Klein–Gordon levels of a spinless particle in a half-screened charge, from both sides

In the continuum in three dimensions (ħ = c = 1, unit mass), (E − V)²ψ = (1 − ∇²)ψ with V = −0.175(1 + e^(−r))/r. The less singular solution is taken at r = 0. Bound the lowest positive E for ℓ = 0, ℓ = 1 and ℓ = 2. Errors are relative to the binding energy 1 − E.

Bounds are rounded outwards (lower ones down, upper ones up). Errors come from the printed numbers.

In each sector, and for any φ(r), completing a square gives 1 − ∇² ≥ M = 1 + φ′ + (2ℓ + 2)φ/r − φ². A solution needs (E − V)² ≥ M somewhere, and V ≤ 0, so E ≥ inf L with L = V + √M. From above, a trial energy E < 1 is at or above the level once ⟨(E − V)²⟩ ≥ 1 + ⟨p²⟩ in some state, so any reduced radial function u gives E ≤ ⟨V⟩ + √(1 + ⟨p²⟩ − ⟨V²⟩ + ⟨V⟩²). From a simple start, and with coefficients from convex optimization, each step adds the term that does best and can be rounded and proved in interval arithmetic, with near ties going to the shorter formula. A few of the others, picked by rank, are compared with it, using unrounded and uncertified optima. The tables give L at a few radii, the lower bound's error, and the time to round and prove it. Errors are measured from the middle of a validated node count's interval.

Take ℓ = 0. As V ≥ −0.35/r, N = ½ + √(0.25 − 0.1225) ≈ 0.857071 gives E ≥ N/√(N² + 0.1225) ≥ 0.9257 (247%).
1. With φ = 0.28/r + 0.224, M = 0.2016/r² + 0.32256/r + 0.949824 and L ≥ 0.9743, tightest at r ≈ 0.87 and 19.
2. Adding e^(−0.5r) removes 86% of the error. That gain would be 89% as large with 1/(2 + r) and 55% with r/(10 + r). With φ = 0.15/r + 0.2085 + 0.106e^(−0.5r), M = 0.1275/r² + 0.35445/r + 0.95652775 + 0.1802e^(−0.5r)/r − 0.097202e^(−0.5r) − 0.011236e^(−r) and L ≥ 0.97798, tightest at r ≈ 3.1 and ∞.
3. Adding 1/(0.5 + r) removes 55% of the error. That gain would be 94% as large with r/(0.25 + r²) and 43% with e^(−5r). With φ = 0.143/r + 0.207 + 0.076e^(−0.5r) + 0.041/(0.5 + r), φ′ + 2φ/r = 0.143/r² + 0.414/r + 0.038(4/r − 1)e^(−0.5r) + 0.164(1 + r)/(r(1 + 2r)²) and L ≥ 0.97831, tightest at r ≈ 4.0 and 56.
4. Adding r e^(−5r) removes 45% of the error. That gain would be 77% as large with r/√(0.25 + r²) and 15% with r/(25 + r²). With φ = 0.143/r + 0.206 + 0.063e^(−0.5r) + 0.0526/(0.5 + r) − 0.127r e^(−5r), φ′ + 2φ/r = 0.143/r² + 0.412/r + 0.0315(4/r − 1)e^(−0.5r) + 0.2104(1 + r)/(r(1 + 2r)²) + 0.127(5r − 3)e^(−5r) and L ≥ 0.97843, tightest at r ≈ 4.8 and 25.
A node count gives 0.9785791 < E < 0.9785792.
step | L(0.6) | L(2.4) | L(5.3) | L(10) | L(20) | error | time
1 | 0.9791 | 0.9784 | 0.9757 | 0.9745 | 0.9743 | 20% | 60 ms
2 | 0.97856 | 0.97814 | 0.97846 | 0.97885 | 0.97845 | 2.8% | 0.1 s
3 | 0.97889 | 0.97862 | 0.97839 | 0.97856 | 0.97839 | 1.3% | 0.2 s
4 | 0.97857 | 0.97880 | 0.97844 | 0.97853 | 0.97844 | 0.70% | 0.3 s
u = r e^(−0.25r) has ⟨p²⟩ = 1/16 = 0.0625, ⟨V⟩ = −7/144 ≈ −0.04861 and ⟨V²⟩ = 343/48000 ≈ 0.00715, so the root is about 1.02845 and E ≤ 0.9799 (6.2%). u = r^0.82 e^(−0.214r) has ⟨p²⟩ ≈ 0.0715563, ⟨V⟩ ≈ −0.0520014 and ⟨V²⟩ ≈ 0.0120487, so the root is about 1.0306366 and E ≤ 0.978636 (0.27%). The Schrödinger level, near 0.98191 with its rest mass, is too high by about 16%.

Take ℓ = 1. As V ≥ −0.35/r, N = ½ + √(2.25 − 0.1225) ≈ 1.95860 gives E ≥ N/√(N² + 0.1225) ≥ 0.9844 (305%).
1. With φ = 0.07/r + 0.086, M = 0.2051/r² + 0.33196/r + 0.992604 and L ≥ 0.996095, tightest at r ≈ 21.
2. Adding r/(1 + r²) removes 92% of the error. That gain would be 93% as large with 1/(1 + r). With φ = 0.9/r + 0.08769 − 0.8862r/(1 + r²), M = 1.89/r² + 0.192918/r + 0.9923104639 − 2.83584/(1 + r²) + 0.155421756r/(1 + r²) + 0.98704956r²/(1 + r²)² and L ≥ 0.9961461, tightest at r ≈ 32.
3. Adding r/(25 + r²) removes 33% of the error. That gain would be 43% as large with r/√(400 + r²). With φ = 0.4/r + 0.08769 − 0.3676r/(1 + r²) − 0.0198r/(25 + r²), φ′ + 4φ/r = 1.2/r² + 0.35076/r − 0.3676(5 + 3r²)/(1 + r²)² − 0.0198(125 + 3r²)/(25 + r²)² and L ≥ 0.9961475, tightest at r ≈ 17.
A node count gives 0.9961502897 < E < 0.9961502898.
step | L(7) | L(16) | L(26) | L(41) | L(70) | error | time
1 | 0.996844 | 0.996114 | 0.996103 | 0.996143 | 0.996193 | 1.4% | 50 ms
2 | 0.9961677 | 0.9961464 | 0.9961462 | 0.9961462 | 0.9961465 | 0.11% | 0.1 s
3 | 0.9961987 | 0.9961475 | 0.9961478 | 0.9961477 | 0.9961476 | 0.072% | 0.3 s
u = r² e^(−0.088r) has ⟨p²⟩ = 0.007744, ⟨V⟩ ≈ −0.007703863 and ⟨V²⟩ ≈ 0.000079625, so the root is about 1.003854434 and E ≤ 0.99615058 (0.0075%). u = r^1.98 e^(−0.0874r) has ⟨p²⟩ ≈ 0.0077941211, ⟨V⟩ ≈ −0.0077288334 and ⟨V²⟩ ≈ 0.0000804445, so the root is about 1.0038791817 and E ≤ 0.996150349 (0.0015%).

Take ℓ = 2. As V ≥ −0.35/r, N = ½ + √(6.25 − 0.1225) ≈ 2.97538 gives E ≥ N/√(N² + 0.1225) ≥ 0.99315 (302%).
1. With φ = 0.04/r + 0.058, M = 0.1984/r² + 0.34336/r + 0.996636 and L ≥ 0.9982893, tightest at r ≈ 55.
2. Adding r/(4 + r²) removes 99% of the error. That gain would be 92% as large with 1/(2 + r). With φ = 0.064/r + 0.0583542 − 0.05784r/(4 + r²), M = 0.315904/r² + 0.3426558624/r + 0.99659478734236 − 0.39747648/(4 + r²) + 0.006750413856r/(4 + r²) + 0.1123345344r²/(4 + r²)² and L ≥ 0.998295941, tightest at r ≈ 43 and ∞.
A node count gives 0.9982959944 < E < 0.9982959945.
step | L(20) | L(37) | L(57) | L(83) | L(100) | error | time
1 | 0.9983746 | 0.9982962 | 0.9982894 | 0.9982923 | 0.9982947 | 0.39% | 50 ms
2 | 0.998296657 | 0.998295947 | 0.998295946 | 0.998295952 | 0.998295952 | 0.0031% | 0.2 s
u = r³ e^(−0.058r) has ⟨p²⟩ = 0.003364, ⟨V⟩ ≈ −0.003383338 and ⟨V²⟩ ≈ 0.000013737, so the root is about 1.001679445 and E ≤ 0.99829611 (0.0068%). u = r^2.96 e^(−0.0577r) has ⟨p²⟩ ≈ 0.0034200024, ⟨V⟩ ≈ −0.0034113226 and ⟨V²⟩ ≈ 0.0000140028, so the root is about 1.0017073608 and E ≤ 0.998296039 (0.0026%).

Without the node counts, the best bounds above put the steps from one of these levels to the next between 0.01751 and 0.01773, and between 0.0021455 and 0.0021486.